Temple and Lehmann bounds for a Coulomb-plus-square-root potential for charmonium in the p wave

In the continuum in three dimensions, H = −0.625∇² + V(r), in GeV and GeV⁻¹, for two quarks of mass 1.6, with V(r) = −0.2/r + 0.7√r. Bound the lowest level E with ℓ = 1, using N-term polynomials in r times r² e^(−0.7r) or in r² times r² e^(−0.1r²) as reduced radial functions. Errors are relative to the kinetic energy.

Bounds are rounded outwards (lower ones down, upper ones up), and Temple's parameter ρ is rounded down. Errors and the gap come from the printed numbers.

Temple's bound, E ≥ ⟨H⟩ − σ²/(ρ − ⟨H⟩) with σ² = ⟨H²⟩ − ⟨H⟩², follows from (H − E)(H − ρ) ≥ 0. It needs a ρ above ⟨H⟩ and no higher than the rest of this sector's spectrum. Interval arithmetic shows V + 1.25/r² ≥ 2.2728 + 0.021494375/sinh²(0.17r) − 1.406989275 sech²(0.17r). That Pöschl–Teller potential, a constant plus 0.625[α²s(s − 1)/sinh²(αr) − α²b(b + 1) sech²(αr)] with α = 0.17, s = 1.7 and b = 8.34, adds 0.625[−α²(b − s − 2n)²] to that constant for n nodes. It therefore has its second level at 2.2728 + 0.625[−(0.17·4.64)²] ≈ 1.8839, so take ρ = 1.88. For reference, node counting gives 1.50322291 < E < 1.50322292, with a kinetic energy near 0.344. The tables give the N-term Ritz upper bound, that state's variance and Temple bound, and Lehmann's lower bound. Brackets give errors from the middle of the node count's interval.

For u = r² e^(−0.7r), Hu/u = 1.55/r − 0.30625 + 0.7√r. ⟨1/r⟩ = 7/20 = 0.35 and ⟨√r⟩ = 45√35 √π/256 ≈ 1.8432384, so ⟨H⟩ ≈ 1.5265169. The square is 2.4025/r² − 0.949375/r + 2.17/√r + 0.0937890625 − 0.42875√r + 0.49r, so ⟨H²⟩ ≈ 0.39240833 − 0.33228125 + 1.24439072 + 0.09378906 − 0.79028846 + 1.75000000 ≈ 2.3580184 and σ² ≈ 0.027765. Temple subtracts 0.027765/0.35348 ≈ 0.07855.
With u normalized and ru added, the matrices of 1, H and H² are S ≈ [[1, 3.57143], [3.57143, 15.3061]], H ≈ [[1.52652, 5.52516], [5.52516, 25.0074]] and G ≈ [[2.35802, 8.5888], [8.5888, 41.538]]. From the unrounded entries, Ritz's equation is λ² − 3.49157λ + 2.99759 ≈ 0. Lehmann's bound, the best Temple bound in the span, is the root below ρ of det(G − ρH − λ(H − ρS)), here λ² − 5.03196λ + 5.26113 ≈ 0.
N | Ritz | its σ² | its Temple bound | Lehmann
1 | 1.5266 (6.8%) | 0.0278 | 1.447 (16%) | 1.447 (16%)
2 | 1.522 (5.5%) | 0.0385 | 1.414 (26%) | 1.482 (6.2%)
3 | 1.5095 (1.8%) | 0.00912 | 1.484 (5.6%) | 1.5010 (0.65%)
4 | 1.50372 (0.14%) | 0.000814 | 1.5015 (0.50%) | 1.50239 (0.24%)
6 | 1.50337 (0.043%) | 0.000598 | 1.5017 (0.44%) | 1.50285 (0.11%)
8 | 1.5032249 (0.00058%) | 9.85×10⁻⁶ | 1.503198 (0.0072%) | 1.503208 (0.0043%)
At N = 8 (0.1 s), the Ritz state's innermost 1% of probability carries 64% of σ², and its outermost 1% carries 21%. The node count's ρ = 1.901 would take Lehmann's bound to 1.5032200 (0.00085%).

For u = r² e^(−0.1r²), Hu/u = −0.2/r + 0.625 + 0.7√r − 0.025r². ⟨1/r⟩ = 4√5/(15√π) ≈ 0.33641767, ⟨√r⟩ ≈ 1.8092118 and ⟨r²⟩ = 25/2 = 12.5, so ⟨H⟩ ≈ 1.5116647. The square is 0.04/r² − 0.25/r − 0.28/√r + 0.390625 + 0.875√r + 0.5r − 0.03125r² − 0.035r^(5/2) + 0.000625r⁴, so ⟨H²⟩ ≈ 0.005333 − 0.084104 − 0.159592 + 0.390625 + 1.583060 + 1.682088 − 0.390625 − 0.870683 + 0.136719 ≈ 2.292821 and σ² ≈ 0.007691. Temple subtracts 0.007691/0.3683 ≈ 0.02088.
Adding r²u gives S ≈ [[1, 12.5], [12.5, 218.75]], H ≈ [[1.51166, 19.0846], [19.0846, 361.336]] and G ≈ [[2.29282, 29.2941], [29.2941, 607.131]]. From the unrounded entries, Ritz's equation is λ² − 3.438364λ + 2.911953 ≈ 0. Lehmann's is λ² − 3.741457λ + 3.355272 ≈ 0.
N | Ritz | its σ² | its Temple bound | Lehmann
1 | 1.5117 (2.5%) | 0.00769 | 1.490 (3.8%) | 1.490 (3.8%)
2 | 1.5103 (2.1%) | 0.00737 | 1.490 (3.8%) | 1.490 (3.8%)
3 | 1.504823 (0.47%) | 0.003011 | 1.4967 (1.9%) | 1.4992 (1.2%)
4 | 1.50415 (0.27%) | 0.00214 | 1.4984 (1.4%) | 1.4993 (1.1%)
6 | 1.50348 (0.075%) | 0.000938 | 1.5009 (0.68%) | 1.5013 (0.56%)
8 | 1.50333 (0.031%) | 0.000512 | 1.5019 (0.38%) | 1.5020 (0.36%)
At N = 8 (0.1 s), the Ritz state's innermost 1% of probability carries 61% of σ², and its outermost 1% carries 6%.

With ρ = 1.88, the tables give at best 1.503208 ≤ E ≤ 1.5032249, a gap of 0.0049%.